Lower bounds from spin-reflection positivity for a C₁₂H₁₂ non-Kekulé diradical with one square in the Pariser–Parr–Pople model

The molecule is C₁₂H₁₂, with the SMILES [CH2]C=C(C=C)C1=CC=C1C([CH2])=C. Its 12 carbons, numbered in that order, have one π orbital each, and the 12 bonds are 1–2–3–4–5, 6–7–8–9–10–11, 3–6, 6–9 and 10–12. The Hamiltonian is H = −t Σ hᵢⱼ + U Σ nᵢ↑nᵢ↓ + Σ Vᵢⱼ(nᵢ − 1)(nⱼ − 1), where hᵢⱼ = Σσ (c†ᵢσ cⱼσ + h.c.) hops along a bond. Here t = 2.4 eV and U = 11.26 eV. The geometry is idealized as flat, with bonds of 1.4 Å, regular rings, radial bonds from the rings and 120° angles in the chains; 1–2–3–6, 2–3–4–5, 2–3–6–7 and 6–9–10–11 are trans. The last sum has each pair of atoms once. At r Å apart, Vᵢⱼ is Ohno's form U/√(1 + (Ur/14.4)²) rounded to 0.01 eV, which at the shortest distances gives 7.59 eV at 1.40 Å, 6.11 eV at 1.98 Å and 5.25 eV at 2.425 Å.

E(M) is the lowest energy of this finite lattice model with 12 π electrons and Sᶻ = M, that is, with total spin at least M. We certify these energies and the spin gap.

Bounds are rounded outwards (lower ones down, upper ones up), unless marked ≈. Differences and percentages come from the printed numbers.

Atoms 1, 3, 5, 7, 9, 11 and 12 form one sublattice, against five in the other, and we start from half the difference, M = 1. Exchange particles and holes for the down spins, with a sign on one sublattice. A state becomes a 792×792 matrix W, indexed by the occupations a of seven up electrons and b of seven down holes. H acts as L(W) = TW + WT + D∘W, where T is the spinless hopping, ∘ multiplies entries, and D(a, b) = ½Σᵢⱼ Vᵢⱼ(aᵢ − bᵢ)(aⱼ − bⱼ) with Vᵢᵢ = 11.26 eV. Moving one electron from atom 1 to 2 costs D = 11.26 − 7.59 = 3.67 eV. The matrix V has no eigenvalue below 1.61 eV, so the cross term −a·Vb is minus a Gram matrix.

Replacing a Hermitian W by |W| can't raise that term and changes no other, so some lowest state has W₀ ⪰ 0 (Lieb). If W ≻ 0 and L(W) ⪰ eW, then E(1) tr(W₀W) = tr(W₀L(W)) ≥ e tr(W₀W). This matrix form of Barta's bound needs only 792×792 factorizations for 627,264 amplitudes. The Hückel levels are ±5.753, ±4.312, ±3.293, ±2.400, ±0.908 and 0 (twice) eV. W = 1 has L(W) = 2T, so the lowest seven give e ≈ 2×(−16.666) = −33.332 eV. The best determinant found gives −22.37656 eV and a converged Lanczos vector −23.76498 eV. Errors below are measured from the latter, as shares of the correlation energy between the two, 1.38842 eV.

The matrix exp(−βT) is a projected spin-density-wave state, and multiplying its entries by exp(−gD), a Jastrow factor, keeps it positive (β and g are in 1/eV). With tr W² = 1 and δ = 10⁻⁷ added to the diagonal, the largest e and the Rayleigh quotient bracket E(1) (a dash is below −100):

β | g = 0 | g = 0.02 | g = 0.05 | g = 0.07 | g = 0.1
0.3 | [−36, −21.3] | [−26.5, −21.0] | [−25.7, −20.4] | [−26.0, −19.9] | [−26.5, −19.0]
0.5 | [–, −22.2] | [−72, −22.5] | [−27.4, −22.6] | [−24.9, −22.5] | [−25.4, −22.0]
0.7 | [–, −22.0] | [–, −22.5] | [−41, −23.03] | [−27.4, −23.11] | [−25.5, −22.96]
1.5 | [–, −21.5] | [–, −22.3] | [−66, −23.07] | [−48, −23.35] | [−37, −23.47]
3 | [–, −21.5] | [–, −22.2] | [–, −23.05] | [–, −23.36] | [–, −23.52]
10 | [–, −21.4] | [–, −22.2] | [–, −23.03] | [–, −23.34] | [–, −23.51]

The best lower bound here, at β = 0.5 and g = 0.07, errs by 82%, and the best upper bound, at β = 3 and g = 0.1, by 18%. The latter state's own lower bound is worse than that of W = 1. Lanczos vectors grown from W = 1 needn't be positive, so δ is tuned for their lower bounds.

steps | least eigenvalue of W | δ | E(1) ≥ | error | E(1) ≤ | error
4 | −0.03 | 0.1 | −28.43 | 336% | −19.162 | 332%
8 | −0.01 | 0.1 | −25.36 | 115% | −22.927 | 60%
12 | −0.03 | 0.3 | −28.16 | 317% | −23.517 | 18%
16 | −0.01 | 0.1 | −29.44 | 409% | −23.723 | 3.0%
24 | −2×10⁻⁴ | 0.001 | −26.80 | 219% | −23.76469 | 0.021%
32 | −2×10⁻⁴ | 0.003 | −27.18 | 246% | −23.76497 | 0.00072%

After 117 Lanczos steps, W's eigenvalues begin 0.902, 0.259, 0.161, 0.147 and 0.136, and 32 of the 792 are below 10⁻⁷. With δ = 10⁻¹⁰ it proves −23.76500 ≤ E(1) ≤ −23.76498 eV, in 6.6 s. Other sectors go the same way.

M | size of W | free electrons | E(M) ≥ | E(M) ≤ | E(M) − E(M − 1)
0 | 924 | −33.332 | −23.7650 | −23.7649 | –
1 | 792 | −33.332 | −23.7650 | −23.7649 | [−0.0001, 0.0001]
2 | 495 | −31.516 | −22.3894 | −22.3893 | [1.3755, 1.3757]
3 | 220 | −26.716 | −18.9754 | −18.9753 | [3.4139, 3.4141]
4 | 66 | −20.130 | −14.0856 | −14.0855 | [4.8897, 4.8899]
5 | 12 | −11.506 | −8.0367 | −8.0366 | [6.0488, 6.0490]
6 | 1 | 0.000 | 0.0000 | 0.0000 | [8.0366, 8.0367]

So E(1) belongs to a triplet, no state lies more than 0.0001 eV below it, and the lowest state of higher spin is 1.3755 to 1.3757 eV above it, against 1.816 eV for free electrons.